Lowest level of an octomino with repulsive and attractive walls

· A · ·
B C D ·
E F G H

In the union of these 8 unit squares, a particle has the energy ∫|∇ψ|² + ∮αψ², so that ∂ψ/∂n + αψ = 0 on the boundary. Here α = −1 along the left of A, the right of A and the right of D; and α = 2 on every other wall. Bound the lowest eigenvalue λ, in the continuum, and decide its sign. Then bound the probabilities of some well-occupied squares.

Bounds, including those on probabilities, are rounded outwards (lower ones down, upper ones up). Gaps and the probabilities' ranges come from the printed numbers.

A constant ψ gives λ ≤ (2×11 − 1×3)/8 = 19/8. Along a straight run of squares, the energy per unit probability is at least the lowest level of an interval with the same length and end coefficients.

direction | runs | length | α at the ends | level ≥
along x | A | 1 | −1, −1 | −2.383
along x | BCD | 3 | −1, 2 | −0.997
along x | EFGH | 4 | 2, 2 | 0.399
along y | ACF | 3 | 2, 2 | 0.631
along y | BE, DG | 2 | 2, 2 | 1.159
along y | H | 1 | 2, 2 | 2.960

No square's two runs are cheaper than A's, so slicing gives λ ≥ −1.752.

From above, try a piecewise bilinear ψ with these corner values:

 · 15 15  ·  ·
 2 19 20 12  ·
 7 16 20 14  0
 2  7  8  5  2

Summed over A to H, ∫|∇ψ|² = (124 + 1084 + 60 + 304 + 604 + 708 + 792 + 628)/6 = 2152/3 and ∫ψ² = (10774 + 4882 + 12684 + 9952 + 2602 + 6204 + 5364 + 1276)/36 = 26869/18. The integral of ψ² is 768 where α = −1 and 2600/3 where α = 2. So λ ≤ 30288/26869 ≤ 1.128.

Hersch's method gives each shared edge its own number p, and adds p∫ψ² over that edge to the energy on one side and −p∫ψ² on the other, which changes nothing in total. Each square then separates into intervals with these Robin coefficients at their ends (α at walls), and λ is at least the lowest square's level. The table gives each interval's two coefficients and its ground state, with rounded constants and coordinates measured within the square, and adds up the exact levels, each rounded down.

square | x ends: ground state | y ends: ground state | level ≥
A | (−1, −1): cosh(1.54x − 0.77) | (1.3, 2): cos(1.59y − 0.69) | −2.383 + 2.517 = 0.134
B | (2, −1.4): sinh(1.37x + 0.83) | (0.9, 2): cos(1.48y − 0.55) | −1.867 + 2.190 = 0.323
C | (1.4, 1): cos(1.40x − 0.78) | (0.5, −1.3): cosh(1.38y + 0.38) | 1.969 − 1.903 = 0.066
D | (−1, −1): cosh(1.54x − 0.77) | (1.2, 2): cos(1.56y − 0.65) | −2.383 + 2.441 = 0.058
E | (2, −0.3): sin(0.831x + 0.39) | (2, −0.9): sinh(0.719y + 0.38) | 0.689 − 0.517 = 0.172
F | (0.3, −0.3): exp(0.3x) | (2, −0.5): sin(0.575y + 0.28) | −0.090 + 0.330 = 0.240
G | (0.3, 1.7): cos(1.20x − 0.24) | (2, −1.2): sinh(1.13y + 0.64) | 1.441 − 1.284 = 0.157
H | (−1.7, 2): sinh(1.69(1−x) + 1.2) | (2, 2): cos(1.72y − 0.86) | −2.858 + 2.960 = 0.102

Hence λ ≥ 0.058, set by D. Subdividing tightens this. Each row below uses the optimal p on its grid for the lower bound, and Rayleigh–Ritz with piecewise biquadratic functions for the upper one. The best trial state's kinetic energy is 1.19. Graded parts grow as 1:3:5:… from both ends.

parts per side | numbers p | functions | lower | upper | gap/kinetic energy | time
1 | 9 | 47 | 0.125 | 0.415 | 24% | 8 ms
2 equal | 50 | 157 | 0.179 | 0.363 | 15% | 20 ms
4 graded | 228 | 569 | 0.278 | 0.327 | 4.1% | 40 ms
8 graded | 968 | 2161 | 0.307 | 0.321 | 1.2% | 90 ms
16 graded | 3984 | 8417 | 0.3159 | 0.3193 | 0.29% | 0.3 s

The attraction is too weak to pull λ below zero, which the printed certificate is the first to prove.

Add a potential ±v where the ground state has probability P. As a trial state it gives λ(±v) ≤ λ ± vP, so with λ ≤ 0.3193, Hersch's lower bounds on λ(+v) and λ(−v) confine P.

place | v | λ(+v) ≥ | λ(−v) ≥ | proved range of P | best trial state
A | 0.2 | 0.4270 | 0.1898 | 53.8% to 64.8% | 59.3%
C | 0.5 | 0.3991 | 0.2202 | 15.9% to 19.9% | 17.9%
D | 0.5 | 0.3599 | 0.2465 | 8.1% to 14.6% | 11.0%
B | 1 | 0.3456 | 0.2704 | 2.6% to 4.9% | 3.7%